Quantum Max Cut on a graph with 7 vertices and 11 edges

On 7 qubits, hᵢⱼ = (1 − SWAPᵢⱼ)/2 projects on a singlet. Bound the top eigenvalue λ of Σ hᵢⱼ over the 11 edges 1–2, 1–3, 2–3, 2–5, 3–4, 3–6, 3–7, 4–5, 5–6, 5–7, 6–7.

Bounds are rounded outwards (lower ones down, upper ones up). Percentages come from the printed bounds, and the share of λ that the matching achieves is rounded down.

Any state's score bounds λ from below. A maximum cut, {1,2,4,6,7} | {3,5}, misses 1–2, 6–7, and scores 9/2 as a product state. Singlets on the matching 2–5, 3–4, 6–7 leave 1/4 on the other edges, and score 3 + 8/4 = 5.

From above, a star of d edges has Σh ≤ (d+1)/2, so the positive parts of 2⟨h⟩ − 1 form a fractional matching. Its dual, yᵢ + yⱼ ≥ 1 with y = 1/2 on every vertex, gives λ ≤ (11 + 3.5)/2 = 7.25.

Squares of Hermitian operators are nonnegative, and expand by h² = h and {hᵢⱼ, hᵢₖ} = (hᵢⱼ + hᵢₖ − hⱼₖ)/2.
  (7 − 5h₃₄ − 3(h₃₆ + h₃₇))² = 49 − 30h₃₄ − 21(h₃₆ + h₃₇) − 7.5(h₄₆ + h₄₇) − 4.5h₆₇, weight 6
  (4 − 3h₃₄ − 2h₄₅)² = 16 − 12h₃₄ − 9h₄₅ − 3h₃₅, weight 4
  (9 − 5h₂₅ − 4h₄₅ − 3(h₅₆ + h₅₇))² = 81 − 40h₂₅ − 34h₄₅ − 27(h₅₆ + h₅₇) − 10h₂₄ − 7.5(h₂₆ + h₂₇) − 6(h₄₆ + h₄₇) − 4.5h₆₇, weight 6
  (3 − 2(h₁₂ + h₁₃ + h₂₃))² = 9 − 6(h₁₂ + h₁₃ + h₂₃), weight 40
  (3 − 2(h₃₆ + h₃₇ + h₆₇))² = 9 − 6(h₃₆ + h₃₇ + h₆₇), weight 19
  (3 − 2(h₅₆ + h₅₇ + h₆₇))² = 9 − 6(h₅₆ + h₅₇ + h₆₇), weight 13
The weighted sum is ≥ 0, with constant 6×49 + 4×16 + 6×81 + 40×9 + 19×9 + 13×9 = 1492. Dropping non-edges, each coefficient of −h should reach 240:
  1–2: 40×6 = 240
  1–3: 40×6 = 240
  2–3: 40×6 = 240
  2–5: 6×40 = 240
  3–4: 6×30 + 4×12 = 228, short by 12
  3–6, 3–7: 6×21 + 19×6 = 240
  4–5: 4×9 + 6×34 = 240
  5–6, 5–7: 6×27 + 13×6 = 240
  6–7: 2×6×4.5 + 19×6 + 13×6 = 246
Since h ≤ 1, λ ≤ (1492 + 12)/240 < 6.2667.

Diagonalization certifies 5.84413 ≤ λ ≤ 5.84414. Measured from the lower end, the stars are 24% off and these squares 7.2%. At level k of a hierarchy, a semidefinite program finds the best sum of squares of degree-k polynomials in Paulis or swaps:
  Pauli level 1 (16 moments): λ ≤ 8.2323, 41% off
  swap level 1 (81 moments): λ ≤ 5.8775, 0.57% off
  Pauli level 2 (81 moments): λ ≤ 5.8549, 0.18% off
  swap level 2 (141 moments, 0.7 s): λ ≤ 5.84414, <0.001% off

Uncertified ⟨h⟩ at swap level 1 (in brackets, the top eigenstate), for one edge of each symmetry class: 0.90 (0.94) on 1–2, 0.15 (0.12) on 1–3, 0.40 (0.39) on 2–3, 0.49 (0.45) on 2–5, 0.73 (0.66) on 3–4, 0.58 (0.66) on 3–6, 0.69 (0.65) on 4–5, 0.58 (0.65) on 5–6, 0.20 (0.00) on 6–7. The relaxation puts 7.566 on the 21 pairs within {1…7}, where a total spin ≥ 1/2 allows (7 − 1)(7 + 3)/8 = 7.5. That constraint alone gives 5.8746, closing 9% of the gap.

Total spin 7/2 scores 0. For each lower total spin S, the top eigenvalue, and its bound from swap level 1 with ⟨hS²⟩ = S(S+1)⟨h⟩ imposed:
  S = 5/2, irrep [6,1], dimension 7 − 1 = 6: x/2 ≈ 3.279, where x⁴ − 16x³ + 89x² − 200x + 147 = 0; bound 3.279
  S = 3/2, irrep [5,2], dimension 21 − 7 = 14: 5.512; bound 5.512
  S = 1/2, irrep [4,3], dimension 35 − 21 = 14: x/2 ≈ 5.844, where x⁴ − 32x³ + 369x² − 1808x + 3155 = 0; bound 5.845
Only S = 1/2 has a bound reaching λ.

By the printed squares alone, the matching achieves 5/6.2667 ≥ 79.7% of λ.